Building Bazley's bound for ¹Σ⁺, ³Σ⁺ and ³Π in He₂H³⁺ (line with spacings R and 5R/4, R = 1.25 bohr)

Two electrons move in the continuum around fixed nuclei: He(1), He(2) and H lie on a line in that order, with spacings R and 5R/4, where R = 1.25. In atomic units Ĥ = h₁ + h₂ + 1/r₁₂, with h = −∇²/2 − 2/r_He(1) − 2/r_He(2) − 1/r_H. Energies omit the nuclear repulsion, 4/1.25 + 2/1.563 + 2/2.813 ≈ 5.191. The point group is C∞v, of whose rotations about the z axis only multiples of 45° are used to sort the states. In each of the sectors ¹Σ⁺ (totally symmetric), ³Σ⁺ and ³Π (transforming like x), the levels are E₀ ≤ E₁ ≤ …, with each multiplet counted once. Which configurations carry the lower bound on E₀?

Bounds are rounded outwards (lower ones down, upper ones up). Gaps and percentages come from the printed numbers.

The states of h below −0.59 are counted by the eigenvalues above 1 of its Birman–Schwinger kernel. Expanding that in 1950 Sturmians, with a bound on the rest, shows that eigenvalue number 31 is at most 0.983, so there are only 30: 10×σ + 6×π + 3×δ + φ. Gaussian orbitals |i⟩ approximate those, and 4×σ + 2×π more, marked °, allow for correlation. Bounds on their residuals prove h ≥ Σ eᵢ|i⟩⟨i| − 0.59(1 − P), where P projects on all 38. These are the main ones used below, with their radius about the centre of charge, their mean inverse distance from each kind of centre (which shows where they sit) and their e:

orbital | √⟨r²⟩ | ⟨1/r_He(1)⟩ | ⟨1/r_He(2)⟩ | ⟨1/r_H⟩ | e
1σ | 0.917 | 1.35 | 1.68 | 0.52 | −4.475
2σ | 1.24 | 1.56 | 1.27 | 0.56 | −3.307
3σ | 1.97 | 0.50 | 0.81 | 1.18 | −2.115
1π | 1.66 | 0.68 | 0.76 | 0.46 | −2.059
4σ | 2.3 | 0.63 | 0.53 | 0.46 | −1.586
2π | 2.4 | 0.51 | 0.51 | 0.48 | −1.352
5σ | 2.8 | 0.57 | 0.52 | 0.34 | −1.324
3π | 3.5 | 0.37 | 0.41 | 0.30 | −1.063
6σ | 3.8 | 0.30 | 0.43 | 0.44 | −1.020
6π | 6.0 | 0.23 | 0.25 | 0.20 | −0.641
11σ° | 2.3 | 1.08 | 0.90 | 1.25 | −0.455
13σ° | 2.9 | 0.96 | 0.76 | 0.70 | −0.163
8π° | 3.0 | 0.64 | 1.01 | 0.43 | −0.101
14σ° | 2.7 | 0.65 | 2.04 | 0.58 | 0.029

Without repulsion a configuration has its bare energy, the sum of its e. A state with an electron outside P is only known to lie above −4.475 − 0.59 = −5.065, a ceiling on every bound from these orbitals. Bazley's projection restores part of the repulsion: by Cauchy–Schwarz, 1/r₁₂ is at least the operator that is (Q r₁₂ Q)⁻¹ on a set Q of configurations and 0 elsewhere, so that replacement lowers every level. A bound is set either by an eigenvalue of the matrix inside Q or by something left outside. Q starts from the lowest configuration. Each later step adds the lowest one outside if that holds the bound down, and otherwise the one that gains most at that step. The first few give a certificate: with their bare energies D on a diagonal and a rounded matrix M ≥ Q r₁₂ Q, completing squares in D + M⁻¹ − x leaves as many negative ones as there are eigenvalues below x. That is done with the exact M⁻¹ and shown rounded, without terms under 0.0005, and rounding M and x can leave it a little below the table's row for the same configurations. The conclusions use each table's last row, and not these short certificates.

¹Σ⁺ has 14·15/2 (σ⊗σ) + 8·9/2 (π⊗π) + 3·4/2 (δ⊗δ) + 1·2/2 (φ⊗φ) = 148 configurations. From above, 256 correlated Gaussians give −7.8732, which leaves 1.0768 to recover from bare (1σ)².

added to Q | its bare energy | bound set by | E₀ ≥ | recovered
(1σ)² | −4.475 − 4.475 = −8.950 | Q's matrix | −8.058 | 82.8%
(2σ)² | −3.307 − 3.307 = −6.614 | Q's matrix | −8.027 | 85.7%
1σ 3σ | −4.475 − 2.115 = −6.590 | Q's matrix | −8.012 | 87.1%
1σ 4σ | −4.475 − 1.586 = −6.061 | Q's matrix | −8.003 | 87.9%
(1π)² | −2.059 − 2.059 = −4.118 | Q's matrix | −7.998 | 88.4%
1σ 14σ° | −4.475 + 0.029 = −4.446 | Q's matrix | −7.994 | 88.8%
1σ 6σ | −4.475 − 1.020 = −5.495 | Q's matrix | −7.989 | 89.2%
all 148 |  | Q's matrix | −7.926 | 95.1%

For the first three, with x = −8.014:

rows of M | rows of M⁻¹, to four decimals | diagonal of D + M⁻¹ − x
1.122  −0.289  0.253 | 0.9561  0.1708  −0.0923 | 0.0201
−0.289  1.474  −0.266 | 0.1708  0.7246  0.0702 | 2.1246
0.253  −0.266  2.129 | −0.0923  0.0702  0.4894 | 1.9134

The quadratic form is about 2.125(v₂ + 0.080v₁ + 0.033v₃)² + 1.911(v₃ − 0.051v₁)² + 0.0013v₁². Outside Q nothing is below 1σ 2σ at −7.782, so E₀ ≥ −8.014, against the table's −8.012.

³Σ⁺ has 14·13/2 (σ⊗σ) + 8·7/2 (π⊗π) + 3·2/2 (δ⊗δ) = 122 configurations. From above, 256 correlated Gaussians give −7.0916, which leaves 0.6904 to recover from bare 1σ 2σ.

added to Q | its bare energy | bound set by | E₀ ≥ | recovered
1σ 2σ | −4.475 − 3.307 = −7.782 | Q's matrix | −7.165 | 89.4%
2σ 3σ | −3.307 − 2.115 = −5.422 | Q's matrix | −7.151 | 91.4%
1σ 5σ | −4.475 − 1.324 = −5.799 | Q's matrix | −7.148 | 91.8%
2σ 13σ° | −3.307 − 0.163 = −3.470 | Q's matrix | −7.145 | 92.3%
2σ 5σ | −3.307 − 1.324 = −4.631 | Q's matrix | −7.142 | 92.7%
2σ 11σ° | −3.307 − 0.455 = −3.762 | Q's matrix | −7.140 | 93.0%
2σ 6σ | −3.307 − 1.020 = −4.327 | Q's matrix | −7.137 | 93.4%
all 122 |  | Q's matrix | −7.108 | 97.6%

For the first three, with x = −7.148:

rows of M | rows of M⁻¹, to four decimals | diagonal of D + M⁻¹ − x
1.620  −0.329  −0.191 | 0.6390  0.0821  0.0424 | 0.0050
−0.329  2.497  0.121 | 0.0821  0.4119  −0.0129 | 2.1379
−0.191  0.121  2.643 | 0.0424  −0.0129  0.3820 | 1.7310

The quadratic form is about 2.138(v₂ + 0.038v₁ − 0.006v₃)² + 1.731(v₃ + 0.025v₁)² + 0.0007v₁². Outside Q nothing is below 1σ 3σ at −6.590, so E₀ ≥ −7.148.

³Π has 14·8 (σ⊗π) + 8·3 (π⊗δ) + 3·1 (δ⊗φ) = 139 configurations. From above, 256 correlated Gaussians give −5.9243, which leaves 0.6097 to recover from bare 1σ 1π.

added to Q | its bare energy | bound set by | E₀ ≥ | recovered
1σ 1π | −4.475 − 2.059 = −6.534 | Q's matrix | −5.986 | 89.9%
1σ 3π | −4.475 − 1.063 = −5.538 | Q's matrix | −5.976 | 91.5%
2σ 2π | −3.307 − 1.352 = −4.659 | Q's matrix | −5.972 | 92.2%
1π 4σ | −2.059 − 1.586 = −3.645 | Q's matrix | −5.967 | 93.0%
1σ 8π° | −4.475 − 0.101 = −4.576 | Q's matrix | −5.964 | 93.5%
1σ 6π | −4.475 − 0.641 = −5.116 | Q's matrix | −5.959 | 94.3%
3σ 1π | −2.115 − 2.059 = −4.174 | Q's matrix | −5.956 | 94.8%
all 139 |  | Q's matrix | −5.938 | 97.8%

For the first three, with x = −5.973:

rows of M | rows of M⁻¹, to four decimals | diagonal of D + M⁻¹ − x
1.824  −0.426  −0.226 | 0.5703  0.0702  0.0457 | 0.0093
−0.426  3.361  0.150 | 0.0702  0.3070  −0.0116 | 0.7420
−0.226  0.150  2.592 | 0.0457  −0.0116  0.3905 | 1.7045

The quadratic form is about 1.704(v₃ + 0.027v₁ − 0.007v₂)² + 0.742(v₂ + 0.095v₁)² + 0.0014v₁². Outside Q nothing is below 1σ 2π at −5.827, so E₀ ≥ −5.973, against the table's −5.972.

Taking out of the full Q every configuration with an orbital of one symmetry lowers the bounds by:

orbitals | ¹Σ⁺ | ³Σ⁺ | ³Π
σ | 1.024 (to bare (1σ)²) | 0.674 (to bare 1σ 2σ) | 0.596 (to bare 1σ 1π)
π | 0.023 | 0.005 | 0.596 (to bare 1σ 1π)
δ | under 0.001 | under 0.001 | 0.003
φ | under 0.001 | unused | under 0.001

The full bounds took 37 s. In the vector that attains each (uncertified), the slack comes from the projected repulsion and from replacing h by e. Those two parts reach from the unrounded bound up to that vector's own true energy, and so need not add up to the gap to the Gaussians' upper bound. That gap is also given relative to the ionization energy (the ion's ground energy, from a separate trial function, less this level's upper bound: −4.472 + 7.873 = 3.401 for ¹Σ⁺, −4.472 + 7.091 = 2.619 for ³Σ⁺, −4.472 + 5.924 = 1.452 for ³Π).

sector | leading weights | true − projected repulsion | ⟨h₁ + h₂⟩ − bare | gap
¹Σ⁺ | (1σ)² 0.974, (2σ)² 0.011, 1σ 3σ 0.0067 | 1.0099 − 0.9572 = 0.0527 | 0.0076 | 0.0528 (1.6%)
³Σ⁺ | 1σ 2σ 0.991, 1σ 3σ 0.0027, 2σ 3σ 0.0025 | 0.6637 − 0.6548 = 0.0089 | 0.0080 | 0.0164 (0.63%)
³Π | 1σ 1π 0.975, 1σ 3π 0.016 | 0.5767 − 0.5661 = 0.0106 | 0.0050 | 0.0137 (0.94%)